Contact forces on a line: energy bounds for ABC with masses 3 : 1 : 1

Particles on a continuous line, at zero total momentum, have H = Σpᵢ²/2mᵢ − Σgᵢⱼ δ(xᵢ − xⱼ), with ħ = 1, masses m_A = 3, m_B = 1 and m_C = 1, and couplings g_AC = 2, g_BC = −1 and g_AB = 1, 2 or 5. Bound the bottom E of the spectrum of ABC, and test its stability.

Bounds given as decimals are rounded outwards (lower ones down, upper ones up), and decimal values of ε down. Percentages come from the printed numbers.

Pairs. If the kinetic energy is shared out as Σaᵢⱼpᵢⱼ², with pᵢⱼ conjugate to xᵢ − xⱼ, each attractive pair contributes at least −g²/4a. With μ the reduced mass, the naive a = 1/(4μ) drops the pairs' overall motion, and Hall and Post's a = (mᵢ + mⱼ)/(2μΣm) does not. Their optimized version also mixes spectators' momenta into each pᵢⱼ (particles are numbered alphabetically). Percentages are gaps to the best upper bound, relative to its size.
For g_AB = 1, the attractive pairs AB and AC get a = (1/3, 1/3) and E ≥ −3/4 − 3 = −15/4 (145%), or a = (8/15, 8/15) and E ≥ −15/32 − 15/8 = −75/32 (53%). With p₁₂ = (p₁ − p₂)/2 + (33/74)p₃ and p₁₃ = (p₁ − p₃)/2 + (3/10)p₂, the shares can be a = (0.6370, 0.6646), rounded down, and E ≥ −1.898 (24%).
For g_AB = 2, the attractive pairs AB and AC get a = (1/3, 1/3) and E ≥ −3 − 3 = −6 (153%), or a = (8/15, 8/15) and E ≥ −15/8 − 15/8 = −15/4 (58%). With p₁₂ = (p₁ − p₂)/2 + (22/59)p₃ and p₁₃ = (p₁ − p₃)/2 + (22/59)p₂, the shares can be a = (0.65596, 0.65596), rounded down, and E ≥ −3.049 (29%).
For g_AB = 5, the attractive pairs AB and AC get a = (1/3, 1/3) and E ≥ −75/4 − 3 = −87/4 (118%), or a = (8/15, 8/15) and E ≥ −375/32 − 15/8 = −435/32 (36%). With p₁₂ = (p₁ − p₂)/2 + (2/7)p₃ and p₁₃ = (p₁ − p₃)/2 + (55/119)p₂, the shares can be a = (0.66575, 0.63582), rounded down, and E ≥ −10.961 (9.8%).

Orderings. Cut space into the orderings of the particles, and split each contact's g into shares y and y′ for the two orderings that meet there. In one ordering, give the particles numbers u that step up by y from left to right. Completing the squares |∂ᵢΨ + 2mᵢuᵢΨ|², with Σmu shifted to 0, absorbs those shares and leaves the energy ε = −2[Σmu² − (Σmu)²/Σm], so E ≥ min ε. One choice is y = g/2. Another is Barta's, 2mᵢuᵢ = −∂ᵢ ln ψ for ψ = exp(−Σκᵢⱼ|xᵢ − xⱼ|) with κ = μg, and then ε is ψ's local energy. Mirror images are counted together.
For g_AB = 1, κ = 3/4 (AB), 3/2 (AC) and −1/2 (BC).
ordering | ε for y = g/2 | 2mu from ψ | its ε
ABC | −2/5 | −9/4, 5/4, 1 | −17/8
ACB | −8/5 | −9/4, 2, 1/4 | −23/8
BAC | −12/5 | −1/4, −3/4, 1 | −5/8
Halving is limited by BAC, where u = (0, 1/2, 3/2) and E ≥ −2[3 − 3²/5] = −12/5 (57%). Barta's choice is limited by ACB, and gives E ≥ −23/8 (88%).
For g_AB = 2, κ = 3/2 (AB), 3/2 (AC) and −1/2 (BC).
ordering | ε for y = g/2 | 2mu from ψ | its ε
ABC | −8/5 | −3, 2, 1 | −4
ACB | −8/5 | −3, 2, 1 | −4
BAC | −4 | −1, 0, 1 | −1
Halving is limited by BAC, where u = (0, 1, 2) and E ≥ −2[7 − 5²/5] = −4 (69%). Barta's choice is limited by ABC, and gives E ≥ −4 (69%).
For g_AB = 5, κ = 15/4 (AB), 3/2 (AC) and −1/2 (BC).
ordering | ε for y = g/2 | 2mu from ψ | its ε
ABC | −62/5 | −21/4, 17/4, 1 | −113/8
ACB | −8/5 | −21/4, 2, 13/4 | −95/8
BAC | −68/5 | −13/4, 9/4, 1 | −53/8
Halving is limited by BAC, where u = (0, 5/2, 7/2) and E ≥ −2[31 − 11²/5] = −68/5 (36%). Barta's choice is limited by ABC, and gives E ≥ −113/8 (42%).

Best shares. Maximizing min ε, with y + y′ ≥ g at each contact, is a convex problem, whose solution is rounded here. The last column compares its multipliers with the orderings' probabilities in the best one-term trial state, each rounded so that they add up to 1. For g_AB = 1:
ordering | y | ε | probability
ABC | 0.95, −0.33 | −1.588 | 0.114 / 0.056
ACB | 1.02, −0.67 | −1.576 | 0.434 / 0.413
BAC | 0.05, 0.98 | −1.580 | 0.452 / 0.531
So E ≥ −1.588, and with six decimals in y, E ≥ −1.579 (3.1%, 0.05 s).
For g_AB = 2:
ordering | y | ε | probability
ABC | 1.21, −0.5 | −2.462 | 0.288 / 0.231
ACB | 1.21, −0.5 | −2.462 | 0.288 / 0.231
BAC | 0.79, 0.79 | −2.497 | 0.424 / 0.538
So E ≥ −2.497, and with six decimals in y, E ≥ −2.477 (4.6%, 0.01 s).
For g_AB = 5:
ordering | y | ε | probability
ABC | 2.54, −1.4 | −10.086 | 0.419 / 0.390
ACB | 1.83, 0.4 | −10.051 | 0.119 / 0.105
BAC | 2.46, 0.17 | −10.064 | 0.462 / 0.505
So E ≥ −10.086, and with six decimals in y, E ≥ −10.072 (0.90%, 0.01 s).

Upper bounds. The state exp(−Σ c × gap between neighbours) is continuous if each rate c depends only on the two groups that the gap separates, and an ordering then has weight Π1/c, as does its mirror image.
For g_AB = 1, ψ has c = 9/4 (A|BC), 1/4 (B|AC) and 1 (C|AB), and the weighted mean of its ε gives E ≤ −11/8. Rates (1.8, 0.19, 1.4) give −1.503, and a sum of six such terms gives −1.531 (0.8 s).
For g_AB = 2, ψ has c = 3 (A|BC), 1 (B|AC) and 1 (C|AB), and the weighted mean of its ε gives E ≤ −11/5. Rates (2.8, 1.2, 1.2) give −2.313, and a sum of six such terms gives −2.367 (0.5 s).
For g_AB = 5, ψ has c = 21/4 (A|BC), 13/4 (B|AC) and 1 (C|AB), and the weighted mean of its ε gives E ≤ −9.743. Rates (4.8, 3.7, 1) give −9.921, and a sum of six such terms gives −9.982 (0.5 s).

Result. The same method bounds the fragments, whose energies are the break-up thresholds. For g_AB = 1, −1.579 ≤ E ≤ −1.531. The thresholds obey E(AC) ≥ −3/2, E(AB) ≥ −3/8 and E(BC) ≥ 0, so ABC is stable by at least 0.031. For g_AB = 2, −2.477 ≤ E ≤ −2.367. The thresholds obey E(AB) ≥ −3/2, E(AC) ≥ −3/2 and E(BC) ≥ 0, so ABC is stable by at least 0.86. For g_AB = 5, −10.072 ≤ E ≤ −9.982. The thresholds obey E(AB) ≥ −75/8, E(AC) ≥ −3/2 and E(BC) ≥ 0, so ABC is stable by at least 0.60.